One- and two-photon Jaynes–Cummings model with a Stark term: lowest level of a sector

A doublet (σz = ±1, σ₊ = σ₋† = |↑⟩⟨↓|) couples to an untruncated oscillator a. In units of a's quantum,
H = a†a + 0.25σz + 0.25σz a†a + 0.1(a²σ₊ + a†²σ₋) + 0.6(aσ₊ + a†σ₋).
Enclose the lowest energy E among the states that H connects to |1,↓⟩ (one quantum).

Bounds, which may include a small safety margin, are rounded outwards (lower ones down, upper ones up). Gaps, misses and percentage errors come from the printed numbers.

a²σ₊ annihilates |1,↓⟩, and aσ₊ and a†²σ₋ alternately generate |1,↓⟩, |0,↑⟩, |2,↓⟩, |1,↑⟩, |3,↓⟩, …. In this chain d(n) = ⟨n|H|n⟩ and β(n) = ⟨n−1|H|n⟩², counting sites from 0.
|j+1,↓⟩: d(2j) = (j+1) − 0.25 − 0.25(j+1) = 0.75j + 0.5, β(2j) = 0.01j(j+1).
|j,↑⟩: d(2j+1) = j + 0.25 + 0.25j = 1.25j + 0.25, β(2j+1) = 0.36(j+1).
Thus d = 0.5, 0.25, 1.25, 1.5, 2, 2.75, 2.75, 4, … and β = 0, 0.36, 0.02, 0.72, 0.06, 1.08, 0.12, 1.44, ….

For any weight q > 0, a link can lower the energy by at most qψ(n)² + (β/q)ψ(n−1)², by a completed square. So H ≥ diag R, with R(n) = d(n) − q(n) − β(n+1)/q(n+1) and q(0) = 0. The weights q(2j) = 0.4(j+1) and q(2j+1) = 0.5(j+1) give, for n ≥ 1,
R(2j) = 0.75j + 0.5 − 0.4(j+1) − 0.72 = 0.35j − 0.62,
R(2j+1) = 1.25j + 0.25 − 0.5(j+1) − 0.025(j+1) = 0.725j − 0.275.
So R = −0.22, −0.275, −0.27, 0.45, 0.08, … and E ≥ R(1) = −0.275.

Now keep sites 0 to 3 exact. For the tail, q(2j) = 0.5(j+1) and q(2j+1) = 0.8(j+1) give, for n ≥ 1,
R(2j) = 0.75j + 0.5 − 0.5(j+1) − 0.45 = 0.25j − 0.45,
R(2j+1) = 1.25j + 0.25 − 0.8(j+1) − 0.02(j+1) = 0.43j − 0.57.
Beyond site 3, R(n) ≥ R(4) = 0.05 ≥ x = −0.25, so there the pivots of H − x, eliminated inwards by p(n) = d(n) − x − β(n+1)/p(n+1), are at least q(n). From q(4) = 1.5, rounding down:
p(3): 1.75 − 0.06/1.5 → 1.71
p(2): 1.5 − 0.72/1.71 → 1.078
p(1): 0.5 − 0.02/1.078 → 0.481
p(0): 0.75 − 0.36/0.481 → 0.001
All are positive, so E ≥ −0.25. The state ψ = (16, −20, 3, −1) has Σψ² = 666 and Σdψ² = 128 + 100 + 11.25 + 1.5 = 240.75, and the links subtract 2(320√0.36 + 60√0.02 + 3√0.72) ≥ 406.06, so ⟨H⟩ ≤ (240.75 − 406.06)/666 ≤ −0.248.

The coupling lowers the level by S = d(1) − E ≈ 0.499. Each row is a separate certificate, whose pivots keep more digits than the worked ones.
last site kept | lower (pivots) | upper (chain cut there) | gap/S | time
1 | −0.251 | −0.237 | 0.028 | 2 ms
2 | −0.2495 | −0.2459 | 0.0072 | 2 ms
3 | −0.249120 | −0.249020 | 2.0e-4 | 3 ms
4 | −0.249103 | −0.249085 | 3.6e-5 | 3 ms
5 | −0.24909902 | −0.24909870 | 6.4e-7 | 4 ms
6 | −0.249098950 | −0.249098912 | 7.6e-8 | 4 ms

The bound −0.275 misses by 5.2% of S, of which 89% is ⟨R⟩ − R(1) and 11% the dropped squares. Uncertified, ⟨a†a⟩ ≈ 0.409 and ⟨σz⟩ ≈ 0.208.

Second-order perturbation theory about site 1 gives 0.25 − 0.36/0.25 − 0.02/1 ≈ −1.210, which is too low by 193% of S.

With the couplings scaled by λ, new round weights, and the miss and S taken from each row's upper bound:
λ | bound from the least R | E | its miss/S
0.25 | 0.17250 | [0.17875, 0.17876] | 8.8%
0.5 | 0.04000 | [0.04678, 0.04679] | 3.3%
1.5 | −0.5800 | [−0.5597, −0.5596] | 2.5%
2 | −0.9400 | [−0.8846, −0.8845] | 4.9%
3 | −2.79 | [−1.66, −1.65] | 60%